Choosing moments to bound the energy of 1-vinylnaphthalene in the Pariser–Parr–Pople model

The molecule is C₁₂H₁₀, with the SMILES C=Cc1cccc2ccccc12. Its 12 carbons, numbered in that order, have one π orbital each, and the 13 bonds are 1–2–…–12, 3–12 and 7–12. The Hamiltonian is H = −Σ tᵢⱼhᵢⱼ + U Σ nᵢ↑nᵢ↓ + Σ Vᵢⱼ(nᵢ − 1)(nⱼ − 1), where hᵢⱼ = Σσ (c†ᵢσ cⱼσ + h.c.) hops along a bond. The hopping tᵢⱼ is 2.6 eV on 1–2, 2.2 eV on 2–3, and 2.4 eV on the other bonds, with U = 11.26 eV. The geometry is idealized as flat, with bonds of 1.4 Å, regular rings, radial bonds from the rings and 120° angles in the chains; 1–2–3–12 is trans. The last sum has each pair of atoms once. At r Å apart, Vᵢⱼ is Ohno's form U/√(1 + (Ur/14.4)²) rounded to 0.01 eV, which at the shortest distances gives 7.59 eV at 1.40 Å, 5.25 eV at 2.425 Å and 4.68 eV at 2.80 Å.

E₀ is the lowest energy of this finite lattice model with 12 π electrons. Which of nine families of constraints raise a lower bound on it most cheaply?

Bounds are rounded outwards (lower ones down, upper ones up). Unless stated otherwise, gaps and percentages come from the printed numbers.

The Hückel levels are ±5.653, ±4.130, ±3.524, ±2.483, ±2.400 and ±1.267 eV, so 12 free electrons close a shell below a gap of 2.534 eV, at a total of −38.91 eV. With the interaction, the best determinant found gives E₀ ≤ −26.664 eV, and a Lanczos vector of spin 0 over 853,776 determinants gives E₀ ≤ −28.378 eV. Their difference, 1.714 eV, serves as the correlation energy.

A ground state makes the matrix ⟨A†B⟩ positive semidefinite for A, B in any list of operators, and has ⟨A†(Σnᵢ − 12)⟩ = 0, so the least ⟨H⟩ under these conditions is a lower bound. The first list has 1, cᵢσ, nᵢ, nᵢ↑nᵢ↓, cᵢ↑cᵢ↓, the spins Sᵢ and their adjoints. Averaging over spin rotations and particle–hole conjugation leaves 312 unknown moments, and the bound is −38.914 eV, which up to rounding is no better than dropping the interaction. No state has the optimal moments found. They make atom 2 empty, single and double with probabilities p₀ = 0.000, p₁ = 1.000 and p₂ = 0.000, for which Cauchy–Schwarz limits √(⟨h₁₂⟩² + ⟨h₂₃⟩²) to √(8p₁)(√p₀ + √p₂) = 0.00, yet they have √(1.840² + 0.764²) = 1.99.

At atom 3 the equations of motion are
  [c₃↑, H] = −2.2c₂↑ − 2.4c₄↑ − 2.4c₁₂↑ + 11.26n₃↓c₃↑ + φc₃↑,
  [n₃↓c₃↑, H] = 11.26n₃↓c₃↑ + φn₃↓c₃↑ − 2.2(n₃↓c₂↑ − S⁻₃c₂↓ + c†₂↓c₃↑c₃↓) − 2.4(n₃↓c₄↑ − S⁻₃c₄↓ + c†₄↓c₃↑c₃↓) − 2.4(n₃↓c₁₂↑ − S⁻₃c₁₂↓ + c†₁₂↓c₃↑c₃↓),
where φ = 7.59(n₂ − 1) + 7.59(n₄ − 1) + 7.59(n₁₂ − 1) + 5.25(n₁ − 1) + … is the potential of the other atoms.
They suggest some of these nine candidates, each taken together with adjoints, spin-rotated images and i ↔ j:
- Hubbard operators: nᵢ↓cᵢ↑ on the 12 atoms
- bond hops: c†ᵢσ cⱼσ′ on the 13 bonds
- bond pairs: cᵢσ cⱼσ′ on the 13 bonds
- spin-dressed electrons: Sᶻᵢcⱼ↑ + S⁻ᵢcⱼ↓ on the 13 bonds
- pair-dressed holes: c†ⱼ↓cᵢ↑cᵢ↓ on the 13 bonds
- electron triples: cᵢ↑cᵢ↓cⱼ↑ on the 13 bonds
- spin-dressed Hubbard operators: Sᶻᵢ(nⱼ↓ − ½)cⱼ↑ + S⁻ᵢ(nⱼ↑ − ½)cⱼ↓ on the 13 bonds
- distant spin dressings: Sᶻᵢcₖ↑ + S⁻ᵢcₖ↓ on the 17 pairs i, k two bonds apart
- three-site density matrices: ρ ⪰ 0 on the 17 connected triples

Each round tries every candidate left. The table gives the share of the remaining gap that it closes, and in brackets the moments that it adds. Of those that close at least 2% and a third of the round's largest share, the best per added moment is kept. A row ends when its family is kept. We stop after six rounds. Figures for sets whose bounds aren't printed use unrounded values.

candidate | round 1 | round 2 | round 3 | round 4 | round 5 | round 6
Hubbard operators | 49% (96)
bond hops | 81% (425) | 68% (425)
bond pairs | 26% (156) | 0% (156) | 1% (122) | <0.1% (122) | 2% (122) | 0.2% (122)
spin-dressed electrons | 0% (282) | 2% (399) | 10% (382) | 23% (314)
pair-dressed holes | 27% (252) | 1% (382) | 13% (348) | 5% (314) | 14% (558)
electron triples | 0% (186) | 3% (173) | 0% (156) | 0.3% (122) | 0.4% (122) | 0.2% (122)
spin-dressed Hubbard operators | 0% (316) | 1% (399) | 3% (399) | 9% (314) | 6% (558) | 6% (802)
distant spin dressings | 0% (420) | 2% (590) | 5% (590) | 16% (556) | 6% (930) | 11% (1212)
three-site density matrices | 55% (625) | 37% (578) | 23% (493)

round | added | moments | largest block | seconds for the kept set | E₀ ≥ | gap/correlation energy
1 | Hubbard operators | 408 | 24 | 0.1 | −33.770 | 315%
2 | bond hops | 833 | 26 | 0.8 | −30.102 | 101%
3 | three-site density matrices | 1326 | 26 | 3.5 | −29.713 | 78%
4 | spin-dressed electrons | 1640 | 50 | 5.4 | −29.407 | 60%
5 | pair-dressed holes | 2198 | 76 | 9.9 | −29.260 | 51%
6 | distant spin dressings | 3410 | 110 | 27 | −29.167 | 46%

The pair-dressed holes work together with the bond hops: they raise the bound by 0.032 eV in round 2, but by 0.223 eV in round 3. Once the bond hops are in, the gain from three-site density matrices falls from 2.006 eV to 0.389 eV. Leaving one family out of the final set multiplies its gap by 1.11 (Hubbard operators), 3.2 (bond hops), 1.20 (three-site density matrices), 1.32 (spin-dressed electrons), 1.22 (pair-dressed holes) and 1.12 (distant spin dressings).

Here are some uncertified moments of the optima found, beside the trial state's. Some spin correlations are left out.

moment | round 1 | round 2 | round 6 | trial state
⟨n₁↑n₁↓⟩ | 0.158 | 0.156 | 0.166 | 0.168
⟨n₂↑n₂↓⟩ | 0.200 | 0.181 | 0.182 | 0.183
⟨n₃↑n₃↓⟩ | 0.220 | 0.193 | 0.203 | 0.205
⟨n₄↑n₄↓⟩ | 0.204 | 0.181 | 0.188 | 0.199
⟨n₅↑n₅↓⟩ | 0.206 | 0.184 | 0.189 | 0.200
⟨n₆↑n₆↓⟩ | 0.187 | 0.176 | 0.184 | 0.195
⟨n₇↑n₇↓⟩ | 0.231 | 0.207 | 0.214 | 0.217
⟨h₁₂⟩ | 1.729 | 1.712 | 1.751 | 1.787
⟨h₂₃⟩ | 0.827 | 0.768 | 0.686 | 0.622
⟨h₃₄⟩ | 1.288 | 1.272 | 1.308 | 1.353
⟨h₃,₁₂⟩ | 1.007 | 1.039 | 1.014 | 0.976
⟨h₄₅⟩ | 1.250 | 1.207 | 1.160 | 1.140
⟨h₅₆⟩ | 1.377 | 1.342 | 1.366 | 1.417
⟨h₆₇⟩ | 1.094 | 1.100 | 1.062 | 1.022
⟨S₁·S₂⟩ | – | – | −0.436 | −0.447
⟨S₂·S₃⟩ | – | – | −0.077 | −0.058
⟨S₃·S₄⟩ | – | – | −0.252 | −0.251
⟨S₃·S₁₂⟩ | – | – | −0.144 | −0.128
⟨S₄·S₅⟩ | – | – | −0.208 | −0.180
⟨S₅·S₆⟩ | – | – | −0.283 | −0.277

With the multipliers checked in interval arithmetic, the families kept give −29.167 ≤ E₀ ≤ −28.378 eV.